Moment hierarchy for the mixed-spin (1/2, 5/2) Heisenberg model on a modulated dice lattice, J = (1, 0.6, 0.5)

Spins 1/2 (A and C sites) and 5/2 (B sites) sit on an infinite dice lattice with a periodic pattern of couplings. Its 2D cell has nine sites (A1, A2, B, C1 to C6), and C2(−1,0) is C2 shifted by (−1,0) cells. Each cell's 18 bonds form three symmetry classes:
class 1, J₁ = 1: A1–C2(−1,0), A1–C5, A1–C6, A2–C1(1,−1), A2–C3, A2–C4 (making three-arm stars)
class 2, J₂ = 0.6: A1–C1, A1–C3(−1,0), A1–C4, A2–C2(0,−1), A2–C5(1,0), A2–C6 (making three-arm stars)
class 3, J₃ = 0.5: B–C1, B–C2, B–C3, B–C4(0,1), B–C5(0,1), B–C6 (making six-arm stars)
H = Σ J Sᵢ·Sⱼ counts each bond once, with ħ = 1. Bound the ground-state energy per site, e.

Bounds and proved ranges are rounded outwards (lower ends down, upper ends up), and a tiny safety margin can shift even round values. Gaps and percentages come from the printed numbers.

Let c₁, c₂, c₃ be the means of ⟨S·S⟩ over each class. Then e = (2/3)c₁ + 0.4 c₂ + (1/3)c₃. Squares give a first bound. Their four-spin terms cancel by S×S = iS, and an unbonded pair is given its extreme S·S.
Let S be A1's spin, and L₁ the sum over C2(−1,0), C5, C6 and L₂ the sum over C1, C3(−1,0), C4. For U = −3.2 S − 0.5 L₁ − 0.3 L₂ + iS×(L₁ + 0.6 L₂) and V = 1.6 + S·(L₁ + 0.6 L₂),
  0 ≤ U†·U + V² = 10.24 + 10.8 S·L₁ + 6.96 S·L₂ + L₁² + 1.2 L₁·L₂ + 0.36 L₂².
On average S·L₁ = 3c₁, S·L₂ = 3c₂, L₁² ≤ 3.75, L₁·L₂ ≤ 2.25 and L₂² ≤ 3.75, so 32.4 c₁ + 20.88 c₂ ≥ −18.04.
Let S be C1's spin, and L₁ the spin of A2(−1,1), L₂ the spin of A1 and L₃ the spin of B. For U = −3.4 S − 0.5 L₁ − 0.3 L₂ − 0.4 L₃ + iS×(L₁ + 0.5 L₂ + 0.7 L₃) and V = 1.7 + S·(L₁ + 0.5 L₂ + 0.7 L₃),
  0 ≤ U†·U + V² = 11.56 + 11.6 S·L₁ + 6.59 S·L₂ + 8.81 S·L₃ + L₁² + 1.05 L₁·L₂ + 1.45 L₁·L₃ + 0.2775 L₂² + 0.765 L₂·L₃ + 0.5275 L₃².
On average S·L₁ = c₁, S·L₂ = c₂, S·L₃ = c₃, L₁² = 0.75, L₁·L₂ ≤ 0.25, L₁·L₃ ≤ 1.25, L₂² = 0.75, L₂·L₃ ≤ 1.25 and L₃² = 8.75, so 11.6 c₁ + 6.59 c₂ + 8.81 c₃ ≥ −20.165.
Multiplying by 0.00703 and 0.03784 and adding gives e ≥ −0.88987 + R, with the remainder R = −0.00005 c₁ + 0.00385 c₂ − 0.00004 c₃ (rounded away from zero). Since c₁ ≤ 1/4, c₂ ≥ −3/4 and c₃ ≤ 5/4, R ≥ −0.00295. So e ≥ −0.8929.

Any state bounds e from above. These repeat a unit along the given cell vectors, perhaps with commuting or disjoint gates on top, so that interval arithmetic can evaluate them on the infinite lattice.
optimized unit | repeated by | e ≤
nine unentangled spins | (1,0) (0,1) | −0.6833
nine spins with 18 commuting gates exp(−iθSᶻSᶻ), one a bond, in local axes | (1,0) (0,1) | −0.8023
one 10-site, one 9-site and one 8-site cluster | (1,0) (1,−3) | −0.7842
one 10-site and one 8-site cluster joined by one 5-site, two 4-site and one 3-site gate | (1,0) (1,−2) | −0.8199

The matrix ⟨P†Q⟩ over any list of operators is positive semidefinite in every state. A ground state averaged over symmetries keeps its energy, so entries can be equated under translations and 6 point operations, and many vanish or coincide by spin symmetries and time reversal. Optimizing over the remaining entries, or moments, is a semidefinite program, whose dual certificate is verified in interval arithmetic. Lists are centred on A1, B and C1, with 1 included, and reach is the sum of an operator's sites' distances from the centre, in bonds. For example, with A1, C5, C1 as sites 0 to 2, the matrix's real part, summed over components, includes
P \ Q | S₀ | S₁ | S₂ | iS₀×S₁ | iS₀×S₂
S₀ | 3/4 | c₁ | c₂ | −c₁ | −c₂
S₁ | c₁ | 3/4 | ⟨S₁·S₂⟩ | c₁ | 0
S₂ | c₂ | ⟨S₁·S₂⟩ | 3/4 | 0 | c₂
iS₀×S₁ | −c₁ | c₁ | 0 | 3/8 − (1/2)c₁ | (1/2)⟨S₁·S₂⟩
iS₀×S₂ | −c₂ | 0 | c₂ | (1/2)⟨S₁·S₂⟩ | 3/8 − (1/2)c₂

rung | operators added (how many at each centre) | moments | e ≥ | relative gap to −0.8199 | uncertified c₁, c₂, c₃ | seconds
1 | Sᵢ to reach 1 (7+7+4) | 12 | −1.6540 | 102% | −0.75, −0.75, −2.56 | <0.1
2 | Sᵢ to reach 3 (31+31+25) | 81 | −1.6540 | 102% | −0.75, −0.75, −2.56 | <0.1
3 | Sᵢ·Sⱼ on bonds to reach 3 (18+18+18) | 156 | −1.0601 | 29% | −0.48, −0.48, −1.65 | <0.1
4 | Sᵢ×Sⱼ on bonds to reach 3 (18+18+18) | 294 | −0.8638 | 5.4% | −0.34, −0.27, −1.58 | 0.1
5 | rank-2 SᵢSⱼ on bonds to reach 3 (18+18+18) | 294 | −0.8638 | 5.4% | −0.34, −0.27, −1.58 | 0.1
6 | products of spins two steps apart to reach 2 (63+63+45) | 909 | −0.8545 | 4.2% | −0.34, −0.27, −1.56 | 0.7
7 | three-spin products to reach 2 (60+60+12) | 1078 | −0.8532 | 4.1% | −0.34, −0.27, −1.56 | 1
8 | Sᵢ to reach 4 (43+43+49); Sᵢ·Sⱼ on bonds to reach 5 (42+42+39); Sᵢ×Sⱼ on bonds to reach 5 (42+42+39); rank-2 SᵢSⱼ on bonds to reach 5 (42+42+39); three-spin products to reach 4 (132+132+84) | 4319 | −0.8467 | 3.3% | −0.34, −0.27, −1.55 | 32
Rank 2 is the symmetric traceless part of the tensor product, and pairs two steps apart get all three products. Three-spin products live on connected triples, as Sᵢ(Sⱼ·Sₖ) and Sᵢ·(Sⱼ×Sₖ). The levels of a two-arm star require c₂ + c₃ ≥ −2, but rungs 1, 2 and 3 have −3.31, −3.31 and −2.13. Rung 4 has −1.85.

Starting from rung 7's −0.8532, each group of operators is either dropped or extended by one shell, and the extensions' gains were used to choose rung 8:
operators | e ≥ if dropped | next reach (how many) | moments | e ≥ if extended
Sᵢ | −0.8704 | 4 (43+43+49) | 1621 | −0.8512
Sᵢ·Sⱼ on bonds | −0.8536 | 5 (42+42+39) | 1435 | −0.8529
Sᵢ×Sⱼ on bonds | −0.8630 | 5 (42+42+39) | 1792 | −0.8502
rank-2 SᵢSⱼ on bonds | −0.8532 | 5 (42+42+39) | 2149 | −0.8532
products of spins two steps apart | −0.8596 | not run | – | –
three-spin products | −0.8545 | 3 (108+108+72) | 1590 | −0.8511
Dropping Sᵢ costs most, 0.0172 or 52% of that rung's gap. Of the extensions that were run, that of Sᵢ×Sⱼ on bonds gains most, 0.003 or 9.0% of that rung's gap. Adding Sᵢ·Sⱼ on bonds gained 0.5939 at first, but only 0.0004 of that is lost by dropping them now.

Rung 8 raises the −0.8929 worked out above to −0.8467, with a separate certificate that isn't printed. So −0.8467 ≤ e ≤ −0.8199, which is 0.1366 to 0.1634 below the unentangled state's −0.6833. Quantum Monte Carlo on 900 sites at temperature 1/20 gives an uncertified −0.8319 ± 0.0002, 55% of the way from the lower bound to the upper. Minimizing and maximizing a mean under rung 7 and e ≤ −0.8199 bounds it too.
symmetry-averaged mean | rung 8, uncertified | best trial state | proved range
c₁ | −0.335 | −0.329 | −0.401 to −0.233
c₂ | −0.270 | −0.233 | −0.364 to −0.144
c₃ | −1.546 | −1.521 | −1.643 to −1.390
S·S on A1–A2 (2 steps) | 0.205 | not run | ≥ 0.032
S·S on A1–B (2 steps) | 1.059 | not run | 0.719 to 1.226
S·S on A1–C3 (3 steps) | −0.200 | not run | −0.330 to −0.029
S·S on A1–C2(0,−1) (3 steps) | −0.201 | not run | not run
S·S on A1–A1(1,0) (4 steps) | 0.204 | not run | not run

At other values of J₃, rung 7 and a state with commuting gates, its repeating unit and angles chosen afresh for each row, give these bounds, beside the rung's uncertified means:
J₃ | e ≥ | e ≤ | relative gap | c₁ | c₂ | c₃ | S·S on A1–A2
−0.1 | −0.4336 | −0.4257 | 1.9% | −0.37 | −0.28 | 1.15 | 0.18
0.1 | −0.4497 | −0.4316 | 4.2% | −0.37 | −0.27 | −1.43 | 0.18
0.3 | −0.6475 | −0.6135 | 5.5% | −0.35 | −0.27 | −1.52 | 0.20
0.7 | −1.0626 | −0.9942 | 6.9% | −0.33 | −0.27 | −1.58 | 0.22
0.9 | −1.2744 | −1.1879 | 7.3% | −0.32 | −0.27 | −1.60 | 0.22
1.3 | −1.7031 | −1.5785 | 7.9% | −0.30 | −0.26 | −1.62 | 0.23